An exciton in a square quantum well

An electron and a hole with m_h/m_e = 1.5 lie between hard walls at z = 0 and 0.125. With p their relative momentum in the plane and r their distance, H = ½p² − 0.3∂²/∂z_e² − 0.2∂²/∂z_h² − 1/r, in effective atomic units. In the continuum, enclose E, the second level with L_z = 0 that is even about the midplane, measured from 32π².

Bounds are rounded outwards (lower ones down, upper ones up), with the costs Δ rounded down, and θ and the lowest K up. Percentages come from the printed bounds, and the one after “at most” is rounded up.

With ρ the distance in the plane, 1/r ≤ 1/ρ gives the two-dimensional level n = 3/2, E ≥ −2/9.

Subband n is sin(nπz/0.125). The next six pairs of electron and hole subbands of even parity, (2, 2), (1, 3), (3, 1), (2, 4), (3, 3) and (1, 5), cost 3, 16/5, 24/5, 39/5, 8 and 48/5 times 32π² more than the lowest, or at least Δ = 947, 1010, 1515, 2463, 2526 and 3031. Hydrogen's ground state gives ⟨1/r⟩ ≤ √(2⟨K⟩) for the whole kinetic energy K. The ratio of that bound to K's excess over the threshold falls as K grows. So in the higher subbands it is greatest at their lowest K, about 1264, where it's √2528/947 ≤ θ = 0.054. So 0.946Δ is left after the attraction. Let V(ρ) be the elements of 1/r from the lowest subband, with V₁ the diagonal one. Keeping that subband alone, the planar well of depth V₁ bounds E from above. Completing a square with each higher subband's remaining cost gives the deeper well W = V₁ + ΣV²/(0.946Δ), which bounds it from below. The table shows three of the V. Its W sums five, unrounded, and charges the rest of the variance to the sixth Δ.
ρ | 1/ρ | V₁ | V to (2, 2) | V to (1, 3) | V to (3, 1) | variance of 1/r | W | 1/ρ + 0.001
0.005 | 200 | 64.1 | 26 | −13 | −13 | 2600 | 65.8 | 200
0.01 | 100 | 48.2 | 16 | −8.4 | −8.4 | 700 | 48.7 | 100
0.03 | 33.3 | 25.7 | 4.5 | −2.5 | −2.5 | 38 | 25.7 | 33.3
0.06 | 16.7 | 15.1 | 1.3 | −0.72 | −0.72 | 2.7 | 15.1 | 16.7
0.1 | 10.0 | 9.57 | 0.38 | −0.22 | −0.22 | 0.25 | 9.57 | 10.0
0.3 | 3.33 | 3.31 | 0.018 | −0.011 | −0.011 | 5.6e-4 | 3.31 | 3.33
0.8 | 1.25 | 1.25 | 9.8e-4 | −5.8e-4 | −5.8e-4 | 1.7e-6 | 1.25 | 1.25
2 | 0.500 | 0.500 | 6.3e-5 | −3.7e-5 | −3.7e-5 | 6.9e-9 | 0.500 | 0.501
4 | 0.250 | 0.250 | 7.9e-6 | −4.6e-6 | −4.6e-6 | 1.1e-10 | 0.250 | 0.251
9 | 0.111 | 0.111 | 7.0e-7 | −4.1e-7 | −4.1e-7 | 8.4e-13 | 0.111 | 0.112
The last column is proved to exceed W, so E ≥ −0.001 − 1²/(2·1.5²) ≥ −0.224, which gains nothing. The mean squared separation along z is (1/64)·(1/6 − 1/π²) ≈ 0.001021, so far out V₁ ≈ 1/ρ − 5.11e-4/ρ³.

Fine staircases put V₁'s level between −0.211145 and −0.211013, so E ≤ −0.211013. All the V² add up to the variance of 1/r in the lowest subband, so W's sum can stop after a few terms, with the remainder charged to the next Δ:
terms | next Δ | lower | gap/binding | seconds
0 | 947 | −0.211262 | 0.12% | 0.7
1 | 1010 | −0.211256 | 0.12% | 0.6
2 | 1515 | −0.211233 | 0.10% | 0.7
3 | 2463 | −0.211217 | 0.097% | 0.7
5 | 3031 | −0.211214 | 0.095% | 0.8
So one subband misses at most 0.096% of the binding energy, which is taken at the upper bound. The staircases' own error is 66% of the last gap.

The one-subband state has ⟨ρ⟩ ≈ 3.68 and ⟨V₁⟩ ≈ 0.413, and ⟨V²⟩/Δ is 0.029/947 ≈ 3.1e-5 for (2, 2), 0.0084/1010 ≈ 8.3e-6 for (1, 3), 0.0084/1515 ≈ 5.5e-6 for (3, 1), 0.0029/2463 ≈ 1.2e-6 for (2, 4) and 0.012/2526 ≈ 4.8e-6 for (3, 3) (uncertified).

Scaling the width, with each E measured from its own subband:
width | θ | lower | upper | gap/binding
0.0375 | 0.016 | −0.2182879 | −0.2181932 | 0.043%
0.075 | 0.032 | −0.214986 | −0.214852 | 0.062%
0.1 | 0.043 | −0.213026 | −0.212860 | 0.078%
0.125 | 0.054 | −0.211214 | −0.211013 | 0.095%
0.15 | 0.064 | −0.209526 | −0.209286 | 0.11%